Eleven spin-½ electrons on Haldane's sphere at 2l = 9 with softened Coulomb repulsion, total spin 3/2

N = 11 spin-½ electrons share the 10 orbitals of one Landau level on a sphere, a finite shell with l = 9/2. That is one flux quantum below the value 2l = N − 1 of the ferromagnetic ν = 1 state. With n_m the number of pairs of angular momentum 2l − m (spin triplets for odd m, singlets otherwise), and Haldane's pseudopotentials V_m as coefficients,
H = 0.2934 n₀ + 0.2658 n₁ + 0.2461 n₂ + 0.2316 n₃ + 0.2208 n₄ + 0.2128 n₅ + 0.2069 n₆ + 0.2028 n₇ + 0.2001 n₈ + 0.1988 n₉.
These are the rounded values for 1/√(r² + 9) (in units of e²/εℓ) in the n = 0 Landau level, with r the chord in magnetic lengths ℓ and radius √(9/2). There is no neutralizing background. Bound the lowest energy E with total spin S = 3/2.

Bounds are rounded outwards (lower ones down, upper ones up), and the certificate's constant down. Gaps come from the printed numbers.

The 10 numbers n_m ≥ 0 sum to 55, of which S(S + 1)/2 + 3N(N − 2)/8 = 39 are triplets. Spread evenly over the pair states they give 13.2345, the mean energy of all 19,800 states with S = S_z = 3/2. The best S = 3/2 vector in 1,519 occupation states (0.2 s) gives E ≤ 13.0728. Gaps to the upper bound are given as shares of the 0.1617 gained below that mean.

Minimizing ⟨H⟩ over mean n_m, under conditions that every state obeys, bounds E from below. The rank-k density multipole has the square G_k = 11 + 2 Σ R_k(m) n_m ≥ 0, where the 6j symbol in R_k(m) = 10(−1)^m{9/2 9/2 9−m; 9/2 9/2 k} makes it a polynomial in x = (9 − m)(10 − m)/49.5 − 1: R₁ = x, R₂ = (99 x² + 2 x − 33)/64. The spin density gives G′_k = 33 + 2 (Σ_triplet − 3 Σ_singlet) R_k n_m ≥ 0. The nine holes form h_m = n_m − (1/10) w_m ≥ 0 pairs in a channel of w_m states, so n₀ ≥ 19/10, n₁ ≥ 51/10, n₂ ≥ 3/2 and so on.
With G₁ alone, the minimum 12.8885 has n₂ ≈ 12.78, n₃ = 39 and n₄ ≈ 3.22, where R₁ ≈ 0.131, −0.152, −0.394 and G₁ = 0.
With G₁ and G₂ alone, the minimum 13.0484 has n₁ ≈ 13.35, n₂ = 16, n₃ ≈ 14.12 and n₉ ≈ 11.53, where R₂ ≈ −0.182, −0.485, −0.485, 1.000 and G₁ = G₂ = 0.
With G₁, …, G₃ alone, the minimum 13.0637 has n₁ ≈ 20.08, n₂ ≈ 10.24, n₅ ≈ 18.08, n₆ ≈ 5.76 and n₉ ≈ 0.839, where R₃ ≈ −0.490, −0.261, 0.404, 0.092, −1.000 and G₁ = G₂ = G₃ = 0.
With G₁, …, G₄ alone, the minimum 13.0642 has n₀ ≈ 0.331, n₁ ≈ 22.41, n₃ ≈ 4.96, n₄ ≈ 15.67, n₅ ≈ 6.42 and n₉ ≈ 5.21, where R₄ ≈ 0.126, −0.434, 0.382, −0.020, −0.408, 1.000 and G₁ = G₂ = G₃ = G₄ = 0.
Each row gives the bound, and the multipole that its minimum violates most (relative to its constant term), both from unrounded n_m.
conditions | E ≥ | gap | worst multipole | time
G_k, k ≤ 1 | 12.8885 | 114% | G₂ = −41 | <1 ms
G_k, k ≤ 2 | 13.0484 | 15% | G₃ = −28 | <1 ms
G_k, k ≤ 3 | 13.0637 | 5.6% | G₄ = −19 | <1 ms
G_k, k ≤ 4 | 13.0642 | 5.3% | G₅ = −23 | 1 ms
G_k, k ≤ 5 | 13.0647 | 5.0% | G₇ = −6.2 | 2 ms
G_k, k ≤ 6 | 13.0647 | 5.0% | G₇ = −5.8 | 2 ms
G_k, k ≤ 8 | 13.0648 | 4.9% | G′₂ = −16 | 2 ms
all G_k, G′_k | 13.0648 | 4.9% | all ≥ 0 | 4 ms
+ holes | 13.0654 | 4.6% | all ≥ 0 | 6 ms
Onsager's choice, subtracting the potential's own multipole expansion, gives 13.0629 (gap 6.1%).

A rounded certificate for the full linear program subtracts
0.02653 G₁ + 0.00455 G₂ + 0.00054 G₃ + 0.00001 G₇ + 0.00087 h₀ + 0.00001 h₆ + 0.00001 h₇ + 0.00003 (triplets − 39)
from H, leaving the constant −0.345085 and pair energies ≥ 0.243821. So E ≥ 55·0.243821 − 0.345085 ≥ 13.0650. The best trial state's excess of 0.0078 over that sits, by unrounded values, in G₁ (53%), G₂ (31%), G₃ (9%) and n₁ (3%), with the other 4% in smaller terms. The unrounded certificate, which isn't printed, proves the stronger 13.0654.

For cubic O, O†O + OO† has no three-body part, so it constrains the n_m too. Its positivity for O = a†a†a† (T1: 22 blocks up to 3×3, 30 ms) gives 13.0662 (gap 4.1%). Adding O = a†a†a (T2: 27 blocks up to 10×10, 0.1 s) gives 13.0679 (gap 3.0%). In all, 13.0679 ≤ E ≤ 13.0728, with the lower bound from the run with T2, whose own certificate isn't printed.

The mean n_m at each optimum, and the structure factor from all the unrounded n_m (uncertified):
m | x | spread evenly | linear program | + T1, T2 | best trial
0 | 0.82 | 5.53 | 1.90 | 1.90 | 1.94
1 | 0.45 | 14.73 | 15.27 | 17.00 | 17.09
2 | 0.13 | 4.36 | 9.76 | 4.38 | 4.42
3 | −0.15 | 11.27 | 6.16 | 11.26 | 11.02
4 | −0.39 | 3.20 | 3.21 | 4.65 | 4.62
5 | −0.60 | 7.80 | 12.97 | 6.62 | 6.74
6 | −0.76 | 2.04 | 0.70 | 3.45 | 3.44
7 | −0.88 | 4.33 | 1.50 | 3.41 | 3.47
8 | −0.96 | 0.87 | 0.42 | 1.62 | 1.58
9 | −1.00 | 0.87 | 3.10 | 0.71 | 0.67
G_k/11 for k = 1, …, 9, linear program: 0, 0, 0, 0.31, 0.36, 2.19, 0, 0.59, 0.11.
+ T1, T2: 0.00, 0.03, 0.12, 0.24, 0.29, 0.41, 0.54, 0.70, 0.82.
Best trial: 0.01, 0.05, 0.12, 0.20, 0.31, 0.42, 0.55, 0.68, 0.81.

The same conditions, spin by spin:
S | E ≥ | E ≤
1/2 | 13.0683 | 13.0697
3/2 | 13.0679 | 13.0728
5/2 | 13.0675 | 13.0762
7/2 | 13.0673 | 13.0803
9/2 | 13.0682 | 13.0975
No spin is excluded for the ground state. A Zeeman term −B S_z forces S = 9/2 when B > 0.0302.